Relaxation rate of a kinetically constrained spin chain

In equilibrium the sites of an infinite chain independently hold 0 or 1, with probabilities 2/5 and 3/5. Site i is redrawn at rate 1 in the surroundings 0·00, 0·01, 0·10, 0·11, 1·01, 1·10, 1·11 (the dot is site i), and is frozen otherwise. Bound the generator's gap Δ.

All bounds are rounded outwards (lower ones down, upper ones up). The percentage width comes from the printed bounds, as does the percentage after “at least”, which is rounded down.

Minus the generator is H = Σhᵢ, where hᵢ = g(1 − average over site i), and the rate g depends on the context, which is written with a dot for that site. A site with 11 on its right is always mobile, so that string can spread to free any site, and only constants are invariant.

On 2 free sites (in parentheses) between fixed ones, the nonzero blocks of H are
0(00,01,10,11)00: [[6,−3,−3,0], [−2,5,0,−3], [−2,0,2,0], [0,−2,0,2]]/5, characteristic polynomial x(x − 1)(5x² − 10x + 2), eigenvalues 0, (5 − √15)/5, 1, (5 + √15)/5
0(00,01,10,11)01 (and 4 more with this spectrum): [[6,−3,−3,0], [−2,5,0,−3], [−2,0,5,−3], [0,−2,−2,4]]/5, eigenvalues 0, 1 (×2), 2
1(00,01,11)00: [[3,−3,0], [−2,5,−3], [0,−2,2]]/5, characteristic polynomial x(25x² − 50x + 19), eigenvalues 0, (5 − √6)/5, (5 + √6)/5
1(00,01,10,11)01: [[3,−3,0,0], [−2,5,0,−3], [0,0,3,−3], [0,−2,−2,4]]/5, characteristic polynomial x(x − 1)(5x² − 10x + 3), eigenvalues 0, (5 − √10)/5, 1, (5 + √10)/5

On 3 free sites, the slowest blocks of H are
0(000,001,010,011,100,101,110,111)00: [[9,−3,−3,0,−3,0,0,0], [−2,8,0,−3,0,−3,0,0], [−2,0,5,0,0,0,−3,0], [0,−2,0,5,0,0,0,−3], [−2,0,0,0,5,−3,0,0], [0,−2,0,0,−2,7,0,−3], [0,0,−2,0,0,0,2,0], [0,0,0,−2,0,−2,0,4]]/5, characteristic polynomial x(x − 1)(625x⁶ − 5000x⁵ + 15350x⁴ − 22670x³ + 16325x² − 4970x + 376), eigenvalues 0, 0.109, 0.591, 1, 1.20, …
1(000,001,010,011,100,101,110,111)00: [[6,−3,−3,0,0,0,0,0], [−2,8,0,−3,0,−3,0,0], [−2,0,5,0,0,0,−3,0], [0,−2,0,5,0,0,0,−3], [0,0,0,0,3,−3,0,0], [0,−2,0,0,−2,7,0,−3], [0,0,−2,0,0,0,2,0], [0,0,0,−2,0,−2,0,4]]/5, eigenvalues 0, 0.0818, 0.477, 0.720, 1.17, …

A short certificate, checked exactly, is M = 0.6{h₁,h₂} + 0.28{h₂,h₃} + 0.12{h₃,h₄} + 0.52{h₁,h₃} + 0.48{h₂,h₄} + {h₁,h₄} + ΣᵢΣ_P aᵢ(P) Pᵢ ≥ 0, where h = ΣP, with one projector P for each context:
context | a₁, a₂, a₃, a₄ | 1 − Σa
0·00 | −0.2, 0.2, 0.3, 0.21 | 0.49
0·01 | −0.15, 0.12, 0.35, 0.19 | 0.49
0·10 | 0, 0.22, 0.15, 0.14 | 0.49
0·11 | 0.35, −0.18, 0.2, 0.14 | 0.49
1·01 | 0.11, 0.4, 0, 0 | 0.49
1·10 | 0.43, 0.07, 0.05, −0.04 | 0.49
1·11 | 0.39, 0.24, −0.07, −0.05 | 0.49
The anticommutators have total weight 1 at each distance up to 3, as in H², and farther terms commute and have products ≥ 0. So the translates of M add up to at most H² − 0.49H, and Δ ≥ 0.49.

Upper bounds. A test function Σₓe^(ikx)uₓ gives Δ ≤ f/S, its Dirichlet form over its variance, per site. Below, [w] is 1 where the string w occurs and 0 elsewhere. For u = [10] at k = π, f sums probability × rate × |change|² over one direction of each move that contributes: 0(1→0)0 12/125 × 2/5 × 1; 1(1→0)01 54/625 × 2/5 × 4; 1(1→0)1 27/125 × 2/5 × 1. S is the Fourier sum of the covariances at all distances, and both come from unrounded values. The best few distinct bounds from each length of string, with k the best multiple of π/2 or π/3 for each u:
u | mean | covariance at distance 0, 1, … | k | S | f | Δ ≤
[0] | 2/5 | 6/25 | 0 | 6/25 | 678/3125 | 113/125
[10] | 6/25 | 114/625, −36/625 | π | 186/625 | 822/3125 | 137/155
[11] | 9/25 | 144/625, 54/625 | 0 | 252/625 | 1368/3125 | 38/35
[100] | 12/125 | 0.0868, −144/15625, −144/15625 | π | 0.086784 | 0.089088 | 116/113
[101] | 18/125 | 0.123, −324/15625, 216/15625 | π | 3006/15625 | 3582/15625 | 199/167
[1000] | 24/625 | 0.0369, −0.00147, −0.00147, −0.00147 | π | 15576/390625 | 18672/390625 | 778/649
[11000] | 72/3125 | 0.0225, −0.000531, −0.000531, −0.000531, … | π/3 | 0.0241 | 0.0374 | 1.56
[111000] | 216/15625 | 0.0136, −0.000191, −0.000191, −0.000191, … | π/3 | 0.01402 | 0.02746 | 1.96
Optimizing u on 2, 3, 7, 9 sites (2, 4, 64, 256 parameters, 0.3 s) gives Δ ≤ 0.853, 0.701, 0.618547, 0.618547 at k = π.

Lower bounds. Let εₘ be the least nonzero level of m consecutive terms with the worst fixed boundary. Terms more than 2 apart commute, so their products are ≥ 0, and ‖h‖ ≤ 1. Squaring the block and adding its translates, as Knabe did, then gives Δ ≥ (mεₘ − 2²)/(m − 2), which no length below makes positive. More flexibly, a semidefinite program makes Σᵢⱼhᵢhⱼ/(m − |i − j|) − γΣhᵢ/m + Y⊗1 − 1⊗Y ≥ 0 on the block, where Y acts on the excited states of m − 1 terms, within each class of strings that they connect. Over all translates Y cancels and only distant products are missing, so H² ≥ γH and Δ ≥ γ.
m | largest matrix | εₘ ≥ | that boundary | unknowns in Y | γ | seconds
3 | 8 | 0.0818 | 1…00 | 45 | 0.180 | 0.03
4 | 16 | 0.0945 | 1…00 | 224 | 0.6110 | 0.05
5 | 32 | 0.0953 | 1…00 | 960 | 0.61827 | 0.3
6 | 64 | 0.0953 | 1…00 | 3968 | 0.618541 | 11
7 | 128 | 0.0953 | 1…00 | – | not run | 0.09
8 | 256 | 0.0953 | 1…00 | – | not run | 0.3

What mattered at m = 5. Each version of that inequality is limited by a worst block state (uncertified), whose products at distance 0, 1, … add up to about the best γ, in units of its energy. With Y = 0 it has <1, 2, 24, 46, 28% of its energy on successive terms, whereas Y forces equal shares.
version | % of its energy in the leading contexts | products by distance | γ
Y = 0 | 0·00: 76, 0·10: 11, 1·10: 7, 1·01: 4, the rest: 2 | 1.000, −1.072, −0.086, 0.024, 0.001 | none
no products beyond distance 2 | 1·01: 35, 0·01: 15, 0·00: 13, 0·11: 11, the rest: 26 | 1.000, −0.057, −0.412 | 0.531
full | 1·01: 37, 0·00: 15, 0·01: 13, 1·11: 11, the rest: 24 | 1.000, −0.059, −0.385, 0.058, 0.004 | 0.61827

So 0.618541 ≤ Δ ≤ 0.618547, a width of under 0.001% of the upper bound. The level ε₈ ≤ 0.0954, with ≈0, ≈0, ≈0, <1, 1, 23, 47, 29% of its energy on successive terms, lies at least 84% below Δ: the ends put it inside the bulk gap.